The saturation field of a spin-½ Heisenberg strip with three sites, one square and two pentagons per cell

Each cell n ∈ ℤ has spins aₙ, bₙ and cₙ of length ½ (ħ = 1), and

H = H₀ − h Sᶻ_total, with H₀ = Σₙ [aₙ·bₙ + bₙ·cₙ + aₙ·bₙ₊₁ + bₙ·cₙ₊₁ + cₙ·aₙ₊₁].

Bracket h_sat, the least h at which the polarized state is a ground state.

Upper bounds are rounded up.

The polarized state has ⟨H₀⟩ = 1.25 per cell. A magnon (one spin lowered by a step) of momentum k costs an eigenvalue of h + T, where the Hermitian matrix T has

T_aa = −1.5, T_bb = −2, T_cc = −1.5, T_ab = 0.5 (1 + e^(ik)), T_ac = 0.5 e^(−ik), T_bc = 0.5 (1 + e^(ik)).

With u = cos k, det(h + T) = (h + u − 1)(h² − uh − 4h + u² + 2u + 3). This is h(h − 3)(h − 2) at k = 0 and (h − 1)(h − 2)² at k = π. Over all k, the largest root in h occurs at k ≈ 0.304π. Below it a magnon lowers the energy, so h_sat ≥ h₁ = (6 + 2√3)/3 ≈ 3.15470.

For each spin let ν = ½ − Sᶻ and β = S⁺. Then, summing the quadratic form over sites, H = const + β†(h + T)β + V, with

V = Σₙ [ν(aₙ)ν(bₙ) + ν(bₙ)ν(cₙ) + ν(aₙ)ν(bₙ₊₁) + ν(bₙ)ν(cₙ₊₁) + ν(cₙ)ν(aₙ₊₁)].

Every part is nonnegative at h₁, so h_sat = h₁ exactly.

For comparison, H is the sum of the translates of

K = (1/2) (a₁·b₁ + a₂·b₂ + b₁·c₁ + b₂·c₂) + a₁·b₂ + b₁·c₂ + c₁·a₂ − h[(1/2) (aᶻ₁ + aᶻ₂ + bᶻ₁ + bᶻ₂ + cᶻ₁ + cᶻ₂)],

whose polarized state lies below all its states with 1, 2, 3 and 4 magnons beyond h ≈ 3.323, 2.805, 2.431 and 1.402 respectively (no larger number needs more than the highest of these), so h_sat ≤ 3.323. Adding to K the best terms that cancel between translates gives 3.15471.

With coupling g on cₙ·aₙ₊₁, the cluster a₁…b₃ confirms each h₁ as h_sat to 0.00001:

g | h₁ | reached at
−1 | 3 | k = 0
0.25 | 3 | k = 0
0.5 | 3.0069 | k ≈ 0.164π
1.5 | 3.4032 | k ≈ 0.344π
2 | 3.7189 | k ≈ 0.363π
3 | 4.4861 | k ≈ 0.378π